The one-dimensional soft-Coulomb model of [He–H–H–He]²⁺

Four electrons on a continuous line repel by w(r) = 1/√(r² + 2.25), in atomic units. Fixed nuclei of charges 2, 1, 1 and 2 at x = −3, −1.5, 1 and 3 attract each with v(x) = −2/√((x + 3)² + 2.25) − 1/√((x + 1.5)² + 2.25) − 1/√((x − 1)² + 2.25) − 2/√((x − 3)² + 2.25). E is the lowest singlet, and E′ the lowest triplet. Nuclear repulsion is not included.

Bounds, including those on v, orbital energies and Onsager's cost, are rounded outwards (lower ones down, upper ones up). Gaps and the percentage recovered come from the printed numbers.

Cutting the line at ±12 with Neumann conditions can only lower E, and v ≥ −0.523 outside. With one, two, three or four electrons out there, their repulsion dropped and the rest bounded as below, the energy is at least −5.584 − 0.523 = −6.107, −4.132 − 2 × 0.523 = −5.178, −2.252 − 3 × 0.523 = −3.821 or −4 × 0.523 = −2.092. So a lower bound for |x| < 12 holds on the whole line, up to −6.107.

At the nuclei, v(−3) = −4/3 − 1/√4.5 − 1/√18.25 − 2/√38.25 = −2.362, v(−1.5) = −2/√4.5 − 2/3 − 1/√8.5 − 2/√22.5 = −2.374, v(1) = −2/√18.25 − 1/√8.5 − 2/3 − 2/√6.25 = −2.278 and v(3) = −2/√38.25 − 1/√22.5 − 1/√6.25 − 4/3 = −2.268. Inside the cuts, orbitals 1 to 6 have energies of at least −2.252, −2.099, −1.800, −1.501, −1.214, −0.987. Dropping w gives E ≥ −2 × 2.252 − 2 × 2.099 = −8.702.

Onsager: w is positive definite, so the four electrons with countercharges 1.1, 0.8, 0.8 and 1.1 at −3, −1.5, 1 and 3 have energy ≥ 0, self-terms included. In place of their repulsion, v becomes −0.9/√((x + 3)² + 2.25) − 0.2/√((x + 1.5)² + 2.25) − 0.2/√((x − 1)² + 2.25) − 0.9/√((x − 3)² + 2.25), at a cost of ½(4 + 1.1² + 0.8² + 0.8² + 1.1²)w(0) + 0.88w(1.5) + 0.88w(2) + 0.64w(2.5) + 0.88w(4) + 0.88w(4.5) + 1.21w(6) ≤ 4.141. The new levels inside the cuts give E ≥ −2 × 0.770 − 2 × 0.682 − 4.141 = −7.045, recovering 83% of w's effect (about 2.00).

A preliminary trial state gives E ≤ −6.69. Bazley's inequality w ≥ P[P(w + c)⁻¹P]⁻¹P − c holds for any projection P and shift c > 0. If P keeps the orbital products with energy under the cutoff −6.69 + 6c, all others stay at or above −6.69, and a finite matrix gives the bound. Projected singly, the pairs in the orbitals (1,1,2,2), even or odd under exchange, would trade means for harmonic means:
pair | number | ⟨w⟩ | 1/⟨1/(w + 0.02)⟩ − 0.02
(1,1) even | 1 | 0.447 | 0.388
(1,2) odd | 3 | 0.372 − 0.100 ≈ 0.272 | 0.246
(1,2) even | 1 | 0.372 + 0.100 ≈ 0.472 | 0.412
(2,2) even | 1 | 0.396 | 0.308
First order is about −8.702 + 0.447 + 3 × 0.272 + 0.472 + 0.396 ≈ −6.571. The cutoff −6.57 keeps 87 singlets and gives −6.703. The best trial state's main configurations in the first eight orbitals have these uncertified weights.
orbitals | energy | in that matrix's lowest state | in the best trial state
(1,1,2,2) | −2 × 2.252 − 2 × 2.099 = −8.702 | 0.7966 | 0.7954
(1,2,2,3) | −2.252 − 2 × 2.099 − 1.800 = −8.250 | 0.1087 | 0.1075
(1,1,2,4) | −2 × 2.252 − 2.099 − 1.501 = −8.104 | 0.0592 | 0.0597
(1,1,2,3) | −2 × 2.252 − 2.099 − 1.800 = −8.403 | 0.0157 | 0.0157
(1,2,2,5) | −2.252 − 2 × 2.099 − 1.214 = −7.664 | 0.0054 | 0.0057
(1,1,3,3) | −2 × 2.252 − 2 × 1.800 = −8.104 | 0.0040 | 0.0043
(1,1,2,6) | −2 × 2.252 − 2.099 − 0.987 = −7.590 | 0.0021 | 0.0022
all others | – | 0.0083 | 0.0095

Rayleigh–Ritz with walls at ±12 gives upper bounds, and gaps are relative to w's effect, 2.00.
c | cutoff | Neumann states | lower | upper | gap | time
0.02 | −6.57 | 87 | −6.7021 | −6.6975 | 0.23% | 90 ms
0.15 | −5.79 | 256 | −6.6994 | −6.6981 | 0.065% | 0.15 s
0.3 | −4.89 | 721 | −6.69866 | −6.69828 | 0.019% | 0.43 s
With fewer states, Neumann cuts at ±5 give −6.789 inside but only −7.105 outside, and walls there give −6.607. Neumann cuts at ±7 give −6.701 inside and −6.549 outside, and walls there give −6.696. Altogether −6.69866 ≤ E ≤ −6.69828.

The same method encloses the other state.
state | bound without w (inside the cuts) | main orbitals and weight | lower | upper | minus E
lowest triplet | −8.403 | (1,1,2,3), 79% | −6.45146 | −6.45104 | [0.24682, 0.24762]

Moving the four nuclei gives:
spacings | nuclear repulsion | that plus E | E′ − E
0.5, 1.5, 1 | 5.5243 | [−2.44359, −2.44293] | [0.33595, 0.33738]
1, 2, 1.5 | 4.4170 | [−2.86857, −2.86807] | [0.29377, 0.29546]
1.5, 2.5, 2 | 3.622369 | [−3.07630, −3.07591] | [0.24682, 0.24762]
2, 3, 2.5 | 3.0411 | [−3.17125, −3.17054] | [0.19560, 0.19772]
3, 4, 3.5 | 2.2736 | [−3.19952, −3.19859] | [0.11266, 0.11519]
The total falls at each step outwards.